A one-dimensional cluster A₃B₂ with contact forces

The real line holds three bosons A of mass 2 and two bosons B of mass 5. H = Σpᵢ²/2mᵢ + Σgᵢⱼδ(xᵢ − xⱼ) over ten pairs (ħ = 1), where g(AA) = −2, g(AB) = −2 and g(BB) = −1. Is A₃B₂ stable, and where is the bottom E of its spectrum?

Decimal bounds, including those on the margin of stability, are rounded outwards (lower ones down, upper ones up). Percentages come from the printed bounds.

A pair of reduced mass μ has the cusp exp(−κ|x|), with κ = −μg: κ(AA) = 2 × 1 = 2, κ(AB) = 2 × 10/7 = 20/7 and κ(BB) = 1 × 5/2 = 5/2. So A₂ is bound at −½ × 2 × 2 = −2, AB is bound at −½ × 20/7 × 2 = −20/7 and B₂ is bound at −½ × 5/2 × 1 = −5/4.

Hall–Post: the internal kinetic energy is the sum of the pairs' relative ones with weights (mᵢ + mⱼ)/16, and each weight divides that pair's energy. That gives E ≥ −3 × 2/(1/4) − 6 × (20/7)/(7/16) − (5/4)/(5/8) = −3194/49 ≥ −65.1837.

Barta: E is at least the least Hψ/ψ of any positive ψ. The product ψ of the ten cusps cancels every δ, and decays in each gap at the rate a = Σκ of the pairs spanning it. With vᵢ = −∂ᵢ ln ψ/mᵢ, the six orderings up to reflection have
ordering | a | v | Hψ/ψ = −Σ½mv² | probability, rounded to sum to 1
AAABB | 68/7, 108/7, 120/7, 155/14 | −34/7, −20/7, −6/7, 17/14, 31/14 | −1156/49 − 400/49 − 36/49 − 1445/392 − 4805/392 = −9493/196 | 0.1732
AABAB | 68/7, 108/7, 211/14, 155/14 | −34/7, −20/7, 1/14, 2, 31/14 | −1156/49 − 400/49 − 5/392 − 4 − 4805/392 = −9413/196 | 0.1970
AABBA | 68/7, 108/7, 211/14, 68/7 | −34/7, −20/7, 1/14, 15/14, 34/7 | −1156/49 − 400/49 − 5/392 − 1125/392 − 1156/49 = −11413/196 | 0.2246
ABAAB | 68/7, 211/14, 211/14, 155/14 | −34/7, −15/14, 0, 2, 31/14 | −1156/49 − 1125/392 − 4 − 4805/392 = −8373/196 | 0.2017
ABABA | 68/7, 211/14, 211/14, 68/7 | −34/7, −15/14, 0, 15/14, 34/7 | −1156/49 − 1125/392 − 1125/392 − 1156/49 = −10373/196 | 0.1150
BAAAB | 155/14, 211/14, 211/14, 155/14 | −31/14, −2, 0, 2, 31/14 | −4805/392 − 4 − 4 − 4805/392 = −6373/196 | 0.0885
The least value, in AABBA, proves E ≥ −11413/196 ≥ −58.2296. The probabilities go as 1/Πa, halved for ABABA and BAAAB with no separate mirror image, and averaging with their unrounded values gives E ≤ −48.5079.

The v need not be a gradient. Squaring ∂ᵢ + mᵢvᵢ proves E ≥ −max Σ½mv² whenever the separation speeds of two neighbours, before and after their exchange, add up to at least −2g: 4 for AA, 4 for AB and 2 for BB. The optimum rounds to this, with v reversed and negated in mirror images.
ordering | v | Σ½mv²
AAABB | −4.89, −2.89, −0.89, 1.23, 2.23 | 49.2708
AABAB | −4.77, −2.77, −0.16, 1.72, 2.5 | 49.0732
AABBA | −4.59, −2.59, 0.08, 1.08, 4.3 | 49.1982
ABAAB | −4.66, −1.53, −0.14, 1.86, 2.7 | 49.27205
ABABA | −4.49, −1.33, 0, 1.33, 4.49 | 49.1647
BAAAB | −2.87, −2, 0, 2, 2.87 | 49.1845
In AABBA, for instance, AA has 2 × 2 = 4, AB has 2.67 + 1.33 = 4 with ABABA, BB has 2 × 1 = 2 and BA has 3.22 + 0.78 = 4 with AABAB. Hence E ≥ −49.27205.

For an upper bound, let the rate in a gap depend freely on the two groups that it separates: a = 9.3 for A–A₂B₂, 12.2 for B–A₃B, 15 for A₂–AB₂, 15.7 for AB–A₂B and 17.3 for B₂–A₃.
ordering | probability, rounded to sum to 1 | v | Σ½mv² | contacts Σga
AAABB | 0.1757 | −4.65, −2.85, −1.15, 1.02, 2.44 | 48.55 | −18.6 − 30 − 34.6 − 12.2 = −95.4
AABAB | 0.1936 | −4.65, −2.85, −0.14, 1.75, 2.44 | 47.74 | −18.6 − 30 − 31.4 − 24.4 = −104.4
AABBA | 0.2539 | −4.65, −2.85, −0.14, 1.28, 4.65 | 55.51 | −18.6 − 30 − 15.7 − 18.6 = −82.9
ABAAB | 0.1850 | −4.65, −1.28, 0, 1.75, 2.44 | 43.67 | −18.6 − 31.4 − 31.4 − 24.4 = −105.8
ABABA | 0.1213 | −4.65, −1.28, 0, 1.28, 4.65 | 51.44 | −18.6 − 31.4 − 31.4 − 18.6 = −100
BAAAB | 0.0705 | −2.44, −1.75, 0, 1.75, 2.44 | 35.89 | −24.4 − 31.4 − 31.4 − 24.4 = −111.6
The unrounded entries give E ≤ −48.8751, and sums of 3, 8 and 24 such functions, with identical particles told apart and then symmetrized, give −48.9103, −48.9671 and −48.9980 (5.0 s).

Against E ≤ −48.9980, relative gaps are 33% for Hall–Post, 19% for Barta and 0.40% for the unrounded v, whose bound is −49.1946 (10 ms). Uncertified, the optimum's multipliers (and the trial state) give probability 0.278 (0.262) to AABBA, 0.191 (0.194) to AABAB and 0.171 (0.180) to ABAAB, the trial state's three likeliest orderings, while ⟨δ⟩ is 4.60 (4.56) for AA, 5.41 (5.38) for AB and 5.86 (6.03) for BB.

The same bound on the fragments gives thresholds of at least −24.7251 for A + A₂B₂, at least −24.2951 for B + A₃B, at least −13.1482 for AB + A₂B, at least −11.4060 for A₂ + AB₂ and −37/4 for B₂ + A₃. So A₃B₂ is stable, by at least 24.2729, or about 50% of |E|.